Is there a gap in a four-state chain with the moves 02 ↔ 03 and 11 ↔ 20?

Each site of an infinite chain has the states |0⟩, |1⟩, |2⟩, |3⟩, and H = Σhᵢ, where hᵢ acts on 2 consecutive sites as P₁ + P₂ + P₃, with orthogonal projectors on
P₁: 2|02⟩ − 3|03⟩
P₂: 2|11⟩ − 3|20⟩
P₃: the span of |13⟩, |23⟩
Bound Δ, the infimum of the positive spectrum over all finite defects and domain walls between zero-energy states.

All bounds are rounded outwards (lower ones down, upper ones up). The percentage width comes from the printed bounds.

The moves conserve the count N(1) + 2N(2) + 2N(3). Up to period 3, the repeating patterns on which no term acts are 0, 2, 3, 01, 12, 001 and 122.

Upper bounds. H maps a finite defect in such patterns only to other shapes and positions of it, and any positive level among these is at least Δ. A search of thousands of defects for low levels gave these examples:
- …000 333… and …000 2 333… form a closed class, which stays in place. On it 13H = [[9,−6], [−6,17]]. Here the lowest level is (13 − 2√13)/13 ≤ 0.4453.
- …222 0 222…, …222 11 222…, …222 03 222… and …222 113 222… form a closed class, which stays in place. On it 13H = [[13,−6,−6,0], [−6,4,0,0], [−6,0,18,−6], [0,0,−6,17]]. Here the lowest level is at most 0.03591, a root of 2197x⁴ − 8788x³ + 10985x² − 4394x + 144.
- …000 112 000… belongs to a closed class of 10 shapes, which stays in place. Here the lowest level is at most 0.00917168.

On 3 sites, h₁+h₂ splits the strings on which it acts into connected classes:
002 003 (and 7 more with this spectrum): [[4,−6], [−6,9]]/13, eigenvalues 0, 1
011 020 030: [[4,−6,0], [−6,13,−6], [0,−6,9]]/13, eigenvalues 0, 7/13, 19/13
013 (and 13 more with this spectrum): 1
023 033: [[17,−6], [−6,9]]/13, characteristic polynomial 13x² − 26x + 9, eigenvalues (13 − 2√13)/13, (13 + 2√13)/13
111 120 201: [[8,−6,−6], [−6,9,0], [−6,0,9]]/13, eigenvalues 0, 9/13, 17/13
112 113 202 203: [[4,0,−6,0], [0,17,0,−6], [−6,0,13,−6], [0,−6,−6,18]]/13, characteristic polynomial 2197x⁴ − 8788x³ + 10985x² − 4394x + 144, eigenvalues 0.0359, 0.734, 1.27, 1.96

Lower bounds. Let εₘ be the least nonzero level of m consecutive terms with open ends. Terms more than 1 apart commute, so their products are ≥ 0, and ‖h‖ ≤ 1. Squaring the block and adding its translates, as Knabe did, then gives Δ ≥ (mεₘ − 1)/(m − 1), which no length below makes positive. More flexibly, a semidefinite program makes Σᵢⱼhᵢhⱼ/(m − |i − j|) − γΣhᵢ/m + Y⊗1 − 1⊗Y ≥ 0 on the block, where Y acts on the excited states of m − 1 terms, within each class of strings that they connect. Over all translates Y cancels and only distant products are missing, so H² ≥ γH and Δ ≥ γ.
m | largest matrix | εₘ ≥ | in the class of | unknowns in Y | γ | seconds
2 | 4 | 0.0359 | 112 | 4 | fails (≈ −0.38) | 0.02
3 | 7 | 0.00936 | 1111 | 41 | fails (≈ −0.098) | 0.05
4 | 14 | 0.00917 | 01111 | 285 | 0.000149 | 1
5 | 27 | 0.00917 | 001111 | 1694 | 0.00917166 | 6

What mattered at m = 5. Each version of that inequality is limited by a worst block state (uncertified), whose products at distance 0, 1, … add up to about the best γ, in units of its energy. With Y = 0 it has 13, 24, 34, 27, 2% of its energy on successive terms (averaged over degenerate states), whereas Y forces equal shares.
version | % of its energy in the leading parts of h | products by distance | γ
Y = 0 | P₂: 49, P₁: 38, P₃: 13 | 1.000, −1.261, 0.032, ≈0, ≈0 | none
no products beyond distance 1 | P₂: 53, P₁: 39, P₃: 8 | 1.000, −1.106 | none
full | P₂: 52, P₁: 34, P₃: 14 | 1.0000, −1.0562, 0.0650, 0.0004, ≈0 | 0.00917166

So 0.00917166 ≤ Δ ≤ 0.00917168, a width of under 0.001% of the upper bound.